Casimir inequalities for a spin-(½, 1, ½, ½) Heisenberg strip with four sites, two squares, one octagon and one pendant spin per cell

Each cell n ∈ ℤ has spins aₙ, bₙ, cₙ and dₙ of lengths ½, 1, ½ and ½ (ħ = 1), and

H = Σₙ [2 (aₙ·bₙ + aₙ·aₙ₊₁ + bₙ·cₙ + cₙ·dₙ) + bₙ·bₙ₊₁ + cₙ·cₙ₊₁].

Bound the ground-state energy per cell, e, in exact rationals by adding angular momenta.

Bounds and percentage ranges are rounded outwards (lower ends down, upper ends up), but a fraction's decimal after ≈ is rounded to the nearest. The gap and percentages come from the printed bounds.

Averaged over n, let x = ⟨aₙ·bₙ⟩, y = ⟨aₙ·aₙ₊₁⟩, z = ⟨bₙ·cₙ⟩, u = ⟨bₙ·bₙ₊₁⟩, v = ⟨cₙ·dₙ⟩ and w = ⟨cₙ·cₙ₊₁⟩, so that e = 2x + 2y + 2z + u + 2v + w. A block here is two groups of spins, with one coupling inside each and one between them. The pairs in a group of total length A add up to [A(A + 1) − Σs(s + 1)]/2, and groups of lengths A ≥ B have a scalar product in [−B(A + 1), AB]. A block's lowest level is a linear inequality on the means, and a linear program combines these.

Single bonds give x ≥ −1, y ≥ −3/4, z ≥ −1, u ≥ −2, v ≥ −3/4 and w ≥ −3/4, so e ≥ −2 − 3/2 − 2 − 2 − 3/2 − 3/4 = −39/4 = −9.75.

Blocks of three spins:
- a₁·(b₁ + a₂) ≥ −½×(3/2 + 1), so x + y ≥ −5/4 (the last optimum had −7/4).
- c₁·(b₁ + d₁) ≥ −½×(3/2 + 1), so z + v ≥ −5/4 (was −7/4).
- c₂·(c₁ + b₂) ≥ −½×(3/2 + 1), so z + w ≥ −5/4 (was −7/4).
- b₂·(b₁ + b₃) ≥ −1×(2 + 1), so u ≥ −3/2 (was −2).
- c₁·(d₁ + c₂) ≥ −½×(1 + 1), so v + w ≥ −1 (was −3/2).
Then e = 2(x + y) + (3/2)(z + v) + (1/2)(z + w) + u + (1/2)(v + w) ≥ −5/2 − 15/8 − 5/8 − 3/2 − 1/2 = −7. An optimal point is x = −1, y = −1/4, z = −3/4, u = −3/2, v = −1/2, w = −1/2.

Blocks of four spins:
- a₂·(a₁ + b₂ + a₃) ≥ −½×(2 + 1), so x + 2y ≥ −3/2.
- b₂·(b₁ + a₂ + b₃) ≥ −1×(5/2 + 1), so x + 2u ≥ −7/2 (was −4).
- c₁·(b₁ + d₁ + c₂) ≥ −½×(2 + 1), so z + v + w ≥ −3/2 (was −7/4).
Then e = (x + y) + (1/2)(x + 2y) + (1/2)(x + 2u) + (z + v) + (z + v + w) ≥ −5/4 − 3/4 − 7/4 − 5/4 − 3/2 = −13/2 = −6.5. An optimal point is x = −1, y = −1/4, z = −1/2, u = −5/4, v = −3/4, w = −1/4. Such blocks of five or six gain nothing in x, y, z, u, v and w alone.

All two-group blocks of up to six among nine consecutive spins (ordered a₁, b₁, c₁, d₁, a₂, …), with 26 unknowns, stay at −13/2.

From above, take products of blocks in which two groups at full length are coupled to their least total spin. The projection theorem gives the moments, and a bond between blocks has their product. Periods of 1 and 2 cells were searched.
- Single spins, repeated every two cells: point a₁, c₁, b₂, d₂ up and b₁, d₁, a₂, c₂ down. Then x = −1/2, y = −1/4, z = −1/2, u = −1, v = −1/4 and w = −1/4, so e ≤ −17/4 = −4.25.
- Pairs: nothing lower was found.
- Up to five spins, repeated every two cells: couple b₁ + d₁ + a₂ (spin 2) with a₁ + c₁ (spin 1) to total spin 1, pointing up, so that, for example, ⟨a₁·b₁⟩ = −3/4, ⟨a₁·d₁⟩ = −3/8, ⟨bᶻ₁⟩ = 3/4, ⟨dᶻ₁⟩ = 3/8 and ⟨aᶻ₁⟩ = −1/4; couple b₂ + d₂ (spin 3/2) with c₂ to total spin 1, pointing down, so that ⟨b₂·c₂⟩ = −5/6, ⟨c₂·d₂⟩ = −5/12, ⟨bᶻ₂⟩ = −5/6, ⟨dᶻ₂⟩ = −5/12 and ⟨cᶻ₂⟩ = 1/4. Then x = (−3/4 − 5/16)/2 = −17/32, y = (−3/8 − 3/32)/2 = −15/64, z = (−3/4 − 5/6)/2 = −19/24, u = −5/8, v = (−3/8 − 5/12)/2 = −19/48 and w = −1/16, so e ≤ −147/32 ≈ −4.5938.

Numerically, weighted clusters of 11 spins certify e ≥ −5.975 (0.3 s for the best cluster tried), and a matrix-product state of bond dimension 32 certifies e ≤ −5.694 (2 s). The gap between the rational bounds −13/2 and −147/32 is 1.906, about 33% of |e| ≈ 5.694. By the numerical bounds, the rational lower bound's own error is 27 to 43% of that gap.

The matrix-product state has x = −0.757, y = −0.309, z = −0.648, u = −1.073, v = −0.503 and w = −0.189 (uncertified). Its excess over −13/2, which includes its own error, is the sum of each inequality's slack times its multiplier:

inequality | slack | multiplier | product
x + y ≥ −5/4 | 0.184 | 1 | 0.184
x + 2y ≥ −3/2 | 0.125 | 1/2 | 0.063
x + 2u ≥ −7/2 | 0.597 | 1/2 | 0.299
z + v ≥ −5/4 | 0.099 | 1 | 0.099
z + v + w ≥ −3/2 | 0.160 | 1 | 0.160

These products, from the rounded means, add up to 0.805.

With coupling J on the u and w bonds, e = 2x + 2y + 2z + Ju + 2v + Jw. Other blocks then matter too:
- b₂·(b₁ + c₂ + b₃) ≥ −1×(5/2 + 1), so z + 2u ≥ −7/2.
- c₂·(c₁ + d₂ + c₃) ≥ −½×(3/2 + 1), so v + 2w ≥ −5/4.
- c₂·(c₁ + b₂ + d₂ + c₃) ≥ −½×(5/2 + 1), so z + v + 2w ≥ −7/4.
- c₂·(c₁ + c₃) ≥ −½×(1 + 1), so w ≥ −1/2.

J | optimal x, y, z, u, v, w | e ≥
0 to 2 | −1, −1/4, −1/2, −5/4, −3/4, −1/4 | −5 − (3/2)J
2 to 4 | −1/2, −1/2, −1/2, −3/2, −3/4, −1/4 | −9/2 − (7/4)J
4 to 8 | −1/2, −1/2, −1/2, −3/2, −1/4, −1/2 | −7/2 − 2J